Tsirelson's bound for a Bell operator with 5 + 4 observables

Hermitian operators Aᵢ on one system and Bⱼ on another all square to 1. Let E₀ be the least mean of H over all such operators and all states. Does the bound for numbers ±1 still hold?
  (a) H = A₁(2B₁ + B₂ + B₄) + A₂(2B₁ + 2B₂ − 2B₄) + A₃(B₁ + 2B₂ − B₄) + A₄(B₂ + B₃ + 2B₄) + A₅(2B₂ − 2B₃ + 2B₄)
  (b) H = A₁(B₁ + B₂ + B₄) + A₂(B₁ − B₂ + B₄) + A₃(B₁ + B₂ − B₄) + A₄(B₂ + B₃ − B₄) + A₅(B₂ + B₃ + B₄)
  (c) H = A₁(2B₁ + 2B₂ + B₄) + A₂(2B₁ − B₂ − B₄) + A₃(B₁ + 2B₂ + 2B₄) + A₄(B₂ + 2B₃ − 2B₄) + A₅(B₂ − B₃ − B₄)

Bounds are rounded outwards (lower ones down, upper ones up). Percentages come from the rounded numbers as printed.

(a) Write H = Σ AᵢCᵢ. With numbers ±1, the best A's give −Σ|Cᵢ|, and B₁ = 1 loses nothing. The signs of the B's give Σ|Cᵢ| = 14 for ++++, 14 for +++−, 16 for ++−+, 16 for ++−−, 10 for +−++, 10 for +−+−, 8 for +−−+, 8 for +−−−. So classically H ≥ −16.

For operators, with braces for anticommutators,
  C₁² = 6 + 2{B₁, B₂} + 2{B₁, B₄} + {B₂, B₄}
  C₂² = 12 + 4{B₁, B₂} − 4{B₁, B₄} − 4{B₂, B₄}
  C₃² = 6 + 2{B₁, B₂} − {B₁, B₄} − 2{B₂, B₄}
  C₄² = 6 + {B₂, B₃} + 2{B₂, B₄} + 2{B₃, B₄}
  C₅² = 12 − 4{B₂, B₃} + 4{B₂, B₄} − 4{B₃, B₄}
Weights are chosen roughly in proportion to 1/√⟨Cᵢ²⟩ at a numerical minimum of ⟨H⟩. The anticommutators cancel or fit into squares: W = 3C₁² + 2C₂² + 3C₃² + 4C₄² + 2C₅² = 108 + 20{B₁, B₂} − 5{B₁, B₄} − 4{B₂, B₃} + 5{B₂, B₄} = 158 − [4(B₂ + B₃)² + (1/2)(5B₁ − 5B₂ + 2B₄)² + (15/2)(B₁ − B₂)²] ≤ 158. As ⟨AᵢCᵢ⟩² ≤ ⟨Cᵢ²⟩, Cauchy–Schwarz gives ⟨H⟩² ≤ (1/3 + 1/2 + 1/3 + 1/4 + 1/2)·158 = 1817/6, and E₀ ≥ −17.4022.

In a singlet, spin components along unit vectors a and b have the mean product −a·b, so an Aᵢ along Cᵢ gives minus its length. With Pauli matrices Z and X, take B₁ = Z, B₂ = Z, B₃ = −Z, B₄ = X. Then
  C₁ = 3Z + X, of length √10
  C₂ = 4Z − 2X, of length 2√5
  C₃ = 3Z − X, of length √10
  C₄ = 2X, of length 2
  C₅ = 4Z + 2X, of length 2√5
and ⟨H⟩ = −2 − 4√5 − 2√10 ≤ −17.2688, which breaks the classical bound.

Hence −17.4022 ≤ E₀ ≤ −17.2688, a gap of 11% of the trial state's violation of the classical bound (17.2688 − 16 = 1.2688).

(b) The signs of the B's give Σ|Cᵢ| = 9 for ++++, 9 for +++−, 7 for ++−+, 7 for ++−−, 7 for +−++, 5 for +−+−, 9 for +−−+, 7 for +−−−. So classically H ≥ −9.

For operators,
  C₁² = 3 + {B₁, B₂} + {B₁, B₄} + {B₂, B₄}
  C₂² = 3 − {B₁, B₂} + {B₁, B₄} − {B₂, B₄}
  C₃² = 3 + {B₁, B₂} − {B₁, B₄} − {B₂, B₄}
  C₄² = 3 + {B₂, B₃} − {B₂, B₄} − {B₃, B₄}
  C₅² = 3 + {B₂, B₃} + {B₂, B₄} + {B₃, B₄}
Then W = C₁² + C₂² + C₃² + C₄² + C₅² = 15 + {B₁, B₂} + {B₁, B₄} + 2{B₂, B₃} − {B₂, B₄} = 22 − [2(−B₂ + B₃)² + (B₁ − B₂ − B₄)²] ≤ 22. So ⟨H⟩² ≤ (1 + 1 + 1 + 1 + 1)·22 = 110, and E₀ ≥ −√110 ≥ −10.4881.

Take B₁ = Z, B₂ = (3/5)Z + (4/5)X, B₃ = (3/5)Z + (4/5)X, B₄ = (3/5)Z − (4/5)X. Then
  C₁ = (11/5)Z, of length 11/5
  C₂ = Z − (8/5)X, of length √89/5
  C₃ = Z + (8/5)X, of length √89/5
  C₄ = (3/5)Z + (12/5)X, of length 3√17/5
  C₅ = (9/5)Z + (4/5)X, of length √97/5
and ⟨H⟩ = −11/5 − 3√17/5 − 2√89/5 − √97/5 ≤ −10.4172, which breaks the classical bound.

Hence −10.4881 ≤ E₀ ≤ −10.4172, a gap of 5.0% of the trial state's violation of the classical bound (10.4172 − 9 = 1.4172).

(c) The signs of the B's give Σ|Cᵢ| = 12 for ++++, 12 for +++−, 14 for ++−+, 10 for ++−−, 8 for +−++, 12 for +−+−, 10 for +−−+, 10 for +−−−. So classically H ≥ −14.

For operators,
  C₁² = 9 + 4{B₁, B₂} + 2{B₁, B₄} + 2{B₂, B₄}
  C₂² = 6 − 2{B₁, B₂} − 2{B₁, B₄} + {B₂, B₄}
  C₃² = 9 + 2{B₁, B₂} + 2{B₁, B₄} + 4{B₂, B₄}
  C₄² = 9 + 2{B₂, B₃} − 2{B₂, B₄} − 4{B₃, B₄}
  C₅² = 3 − {B₂, B₃} − {B₂, B₄} + {B₃, B₄}
Then W = C₁² + 2C₂² + C₃² + C₄² + 4C₅² = 51 + 2{B₁, B₂} − 2{B₂, B₃} + 2{B₂, B₄} = 63 − [2(B₁ − B₂)² + 2(B₂ + B₃)² + 2(B₂ − B₄)²] ≤ 63. So ⟨H⟩² ≤ (1 + 1/2 + 1 + 1 + 1/4)·63 = 945/4, and E₀ ≥ −3√105/2 ≥ −15.3705.

Take B₁ = Z, B₂ = (1/2)Z + (√3/2)X, B₃ = −(1/2)Z − (√3/2)X, B₄ = (1/2)Z + (√3/2)X. Then
  C₁ = (7/2)Z + (3√3/2)X, of length √19
  C₂ = Z − √3 X, of length 2
  C₃ = 3Z + 2√3 X, of length √21
  C₄ = −(3/2)Z − (3√3/2)X, of length 3
  C₅ = (1/2)Z + (√3/2)X, of length 1
and ⟨H⟩ = −6 − √19 − √21 ≤ −14.9414, which breaks the classical bound.

Hence −15.3705 ≤ E₀ ≤ −14.9414, a gap of 46% of the trial state's violation of the classical bound (14.9414 − 14 = 0.9414).